Bosons with frustrated hopping on the trellis lattice at filling 1/3

Each site of the infinite trellis lattice (the 3.3.3.4.4 tiling, of ladders joined by zigzag bonds) holds any number of bosons, n = b†b. A site has 2 leg bonds, 1 rung bond and 2 zigzag bonds.
H = Σ_leg K_ij + ¼ Σ_rung K_ij + ¼ Σ_zigzag K_ij + Σ u_i, with K_ij = b_i†b_j + h.c. and u = 3n(n − 1).
Bound e, the lowest energy per site at mean density ⟨n⟩ = 1/3.

Bounds and percentage ranges are rounded outwards (lower ends down, upper ends up). Gaps and other percentages come from the printed numbers.

Anderson's bound writes H as a sum of overlapping cluster Hamiltonians h, each at least its lowest level. A chemical potential handles the density: replacing u by v = u + 2.75n shifts e by 11/12. Each h conserves N = Σ n, so small N can be diagonalized (levels at or near the minimum are rounded down, to certified floors). For the tail of large N, h is bounded by a sum of one-site floors, since ±K_ij ≤ n_i + n_j.
A leg bond has h = K₁₂ + (4/11)(v₁ + v₂). On |0, 2⟩, |1, 1⟩, |2, 0⟩ it is [46/11, √2, 0; √2, 2, √2; 0, √2, 46/11]. For N = 0…2 the lowest levels are 0, −0.0001, 0.813. For whole n the floor is (12/11)n² − (12/11)n ≥ 0 on each end, so h ≥ 0 for all N.
A rung bond has 1/4 times the h of a leg bond.
A zigzag bond has 1/4 times the h of a leg bond.
So e ≥ −11/12 − 0.0001 + 1/2 × (−0.0001) − 0.0001 ≥ −0.917.

For the star of bonds around a site, let h be 0.54u + 1.06n at the centre, plus the mean of 0.31u + 0.77n + K over its 2 leg neighbours, plus 0.05u + 0.09n + 0.125K for its rung neighbour, plus the mean of 0.1u + 0.19n + 0.25K over its 2 zigzag neighbours. For N = 0…7 the lowest levels are 0, −0.128, −0.1296, −0.08, 0.02, 0.197, 0.472, 0.818. For whole n the floor is 1.62n² − 1.935n ≥ 0.27n − 0.585 on the centre, 0.465n² − 0.58n ≥ 0.27n − 0.385 on each of 2 tips, 0.15n² − 0.185n ≥ 0.27n − 0.31 on one tip and 0.15n² − 0.18n ≥ 0.27n − 0.3 on each of 2 tips, so h ≥ 0.27N − 2.265, which is at least −0.105 from N = 8 on. The stars add up to H with u replaced by u + 2.11n, so e ≥ −211/300 − 0.1296 ≥ −0.833.

Trial states bound e from above. The best Gutzwiller product of one-site states that was found has probabilities P(0), P(1), … ≈ 0.678, 0.311, 0.011, <0.001, … with |⟨b⟩| = 0.54; its phases are optimized over a 4-site cell. From its unrounded amplitudes, on-site energy 0.0673 and hopping −0.6646 give e ≤ −0.597. Products of clusters of 2 sites, holding 1/2 of the leg bonds, give −0.611. Those of 3 sites, holding 2/3 of the leg bonds, give −0.618. Those of 4 sites, holding 3/4 of the leg bonds, give −0.622.

In the table, a cluster's bonds first have equal weights within a class, each with its share of its ends. Then each u, n and bond gets its own weight. The chemical potential is optimized for every entry. Sectors up to the listed N (lower for a row's smaller clusters) are certified one by one. A star's rim is the bonds among its tips. An asterisk means that the tail's floor is reached, so a higher N could do better. Gaps from the reweighted bounds to −0.622 are relative to T = 0.671, the size of the hopping energy in the cluster product.
clusters | sites | N ≤ | states in the largest sector | e ≥ (equal) | e ≥ (reweighted) | gap | seconds
bonds | 2, 2, 2 | 24 | 25 | −0.917 | −0.917 | 44% | 0.3
pairs of adjacent bonds of one class + rung bonds | 3, 3, 2 | 4 | 15 | −0.917 | −0.917 | 44% | 0.09
triangles + rung bonds | 3, 2 | 4 | 15 | −0.829 | −0.756 | 20% | 0.06
4-rings + zigzag bonds | 4, 2 | 5 | 56 | −0.900 | −0.885 | 39% | 0.09
two triangles on one bond + rung bonds | 4, 2 | 5 | 56 | −0.797 | −0.754 | 20% | 0.1
stars | 6 | 8 | 1287 | −0.834 | −0.833 | 31% | 2
stars with their rims | 6 | 10 | 3003 | −0.738 | −0.707* | 13% | 15

For the stars with their rims, leaving the weights of n, of u or of the bonds unoptimized gives −0.716, −0.714 or −0.713. With all weights free, also making equivalent sites agree on every P(n) up to n = 4 gives −0.706. Thus −0.706 ≤ e ≤ −0.622, and the Gutzwiller bound is too high by 3.7% to 17% of T.

With the hopping scaled by s, using reweighted stars with their rims:
s | e ≥ | Gutzwiller e ≤ | its largest |⟨b⟩|
1/4 | −0.173 | −0.132 | 0.50
1/2 | −0.349 (limited by the tail) | −0.278 | 0.52
3/4 | −0.527 (limited by the tail) | −0.434 | 0.53
5/4 | −0.889 (limited by the tail) | −0.765 | 0.55
3/2 | −1.072 (limited by the tail) | −0.938 | 0.56
2 | −1.441 (limited by the tail) | −1.290 | 0.56
As e is concave in s, the true hopping energy at s = 1 is at least (−1.441 + 0.622)/1 = −0.819 and at most (−0.622 + 0.173)/0.75 < −0.598.